The order of the levels of the Cornell potential for charmonium

In the continuum in three dimensions, H = −0.625∇² + V(r), in GeV and GeV⁻¹, for two quarks of mass 1.6, with V(r) = −0.6/r + 0.2r. A level's label starts with its number of radial nodes plus one. In what order do the lowest levels come, and how short a proof does each step have?

Bounds are rounded outwards (lower ones down, upper ones up), and each staircase's heights away from the curve that it bounds, sometimes with an extra margin. Gaps between levels come from the printed numbers.

At a fixed energy ε, w = √r times the radial function obeys w″ = Qw in the variable ln r, with Q = (ℓ + ½)² + 1.6r²(V − ε). By Sturm's theorem its zeros count the sector's levels below ε, and raising Q can only remove zeros. So a staircase above Q can prove that one level is below ε, and a staircase below Q that the next is above. The table lists consecutive levels from a validated integration, with the running number of states, not counting spin. It then gives the uncertified kinetic energy, the gap to the next level, between the middles of their intervals and relative to the lower one's kinetic energy, a separating ε, and the fewest steps found for the two staircases, with at most 60 each and round radii.

level | E between | states | ⟨T⟩ | gap | ε | steps
1s | 0.2773 and 0.2774 | 1 | 0.413 | 117% | 0.6 | 5 + 3
1p | 0.7588 and 0.7589 | 4 | 0.412 | 44% | 0.85 | 10 + 16
2s | 0.9388 and 0.9389 | 5 | 0.495 | 28% | 1.01 | 25 + 6
1d | 1.0772 and 1.0773 | 10 | 0.473 | 37% | 1.13 | 14 + 9
2p | 1.2528 and 1.2529 | 13 | 0.539 | 17% | 1.3 | 30 + 9
1f | 1.3429 and 1.3430 | 20 | 0.539 | 13% | 1.36 | 34 + 49
3s | 1.4117 and 1.4118 | 21 | 0.611 | 16% | 1.46 | 53 + 22
2d | 1.5069 and 1.5070 | 26 | 0.598 | 12% | 1.56 | 24 + 21
1g | 1.5798 and 1.5799 | 35 | 0.604 | – | – | –

Two of these pairs of staircases are written out below. On a step of height ±k², let a be k times its length in ln r. Then y = w′/w becomes k(y + k tanh a)/(k + y tanh a) for +k², and k(y − k tan a)/(k + y tan a) for −k². A finite first step starts w at y = k, and the last step adds a zero if it's entered with y < −k. A wall is an infinitely high step, which starts w at zero or ends the count. Each row gives the radius where a step ends, its height (proved in interval arithmetic), a, the new y and the zeros so far. The proof itself uses unrounded a and y.

For 1p < 0.85, Q = 2.25 − 0.96r − 1.36r² + 0.32r³, and a staircase above Q must give at least one zero:
r | height | a | y | zeros
0.87 | 2.26 | – | 1.503 | 0
1.3 | 0.6 | 0.3111 | 1.096 | 0
1.65 | −0.59 | 0.1831 | 0.7542 | 0
2 | −1.59 | 0.2426 | 0.3852 | 0
2.4 | −2.54 | 0.2906 | −0.08522 | 0
3.8 | −3.46 | 0.8548 | −2.347 | 0
4.5 | −0.44 | 0.1122 | −4.025 | 0
5.4 | 7.8 | 0.5092 | −8.389 | 0
7.5 | 53.56 | 2.404 | 9.309 | 1
∞ | wall | – | – | 1

For 2s > 0.85, Q = 0.01(25 − 96r − 136r² + 32r³), and a staircase below Q must give at most one zero:
r | height | a | y | zeros
0.083 | 0.16 | – | 0.4000 | 0
0.19 | 0.02 | 0.1171 | 0.3132 | 0
0.31 | −0.17 | 0.2018 | 0.1980 | 0
0.42 | −0.37 | 0.1847 | 0.07955 | 0
0.54 | −0.62 | 0.1979 | −0.07678 | 0
0.67 | −0.91 | 0.2058 | −0.2806 | 0
0.81 | −1.26 | 0.2130 | −0.5533 | 0
0.97 | −1.67 | 0.2329 | −0.9571 | 0
1.2 | −2.31 | 0.3234 | −1.859 | 0
1.55 | −3.32 | 0.4663 | −5.706 | 0
4 | −6.27 | 2.374 | −1.028 | 1
4.5 | −4.88 | 0.2602 | −1.845 | 1
5 | −2.46 | 0.1653 | −2.620 | 1
5.6 | 1.44 | 0.1360 | −3.487 | 1
6.5 | 8.42 | 0.4325 | −4.517 | 1
∞ | 24.42 | – | k ≈ 4.942 | 1

For 1d < 1.13, Q = 6.25 − 0.96r − 1.808r² + 0.32r³, and a staircase above Q must give at least one zero:
r | height | a | y | zeros
1.3 | 6.26 | – | 2.502 | 0
1.8 | 2.65 | 0.5297 | 1.886 | 0
2.15 | 0.54 | 0.1306 | 1.486 | 0
2.45 | −0.99 | 0.1300 | 1.134 | 0
2.75 | −2.24 | 0.1729 | 0.7711 | 0
3.1 | −3.4 | 0.2209 | 0.3263 | 0
3.5 | −4.56 | 0.2592 | −0.2305 | 0
4.5 | −5.52 | 0.5905 | −1.932 | 0
5 | −3.74 | 0.2038 | −2.938 | 0
5.5 | −0.48 | 0.06603 | −4.147 | 0
6.1 | 5.76 | 0.2485 | −6.151 | 0
6.9 | 18.68 | 0.5326 | −13.20 | 0
8.9 | 80.09 | 2.278 | 9.986 | 1
∞ | wall | – | – | 1

For 2p > 1.13, Q = 2.25 − 0.96r − 1.808r² + 0.32r³, and a staircase below Q must give at most one zero:
r | height | a | y | zeros
0.73 | 0.7 | – | 0.8367 | 0
1.1 | −0.6 | 0.3176 | 0.4295 | 0
1.45 | −2 | 0.3907 | −0.1359 | 0
1.85 | −3.7 | 0.4686 | −1.151 | 0
2.35 | −5.9 | 0.5811 | −3.986 | 0
5.4 | −10.1 | 2.644 | −1.345 | 1
6.3 | −5.3 | 0.3549 | −2.805 | 1
7.4 | 4.4 | 0.3376 | −3.756 | 1
∞ | 25.8 | – | k ≈ 5.079 | 1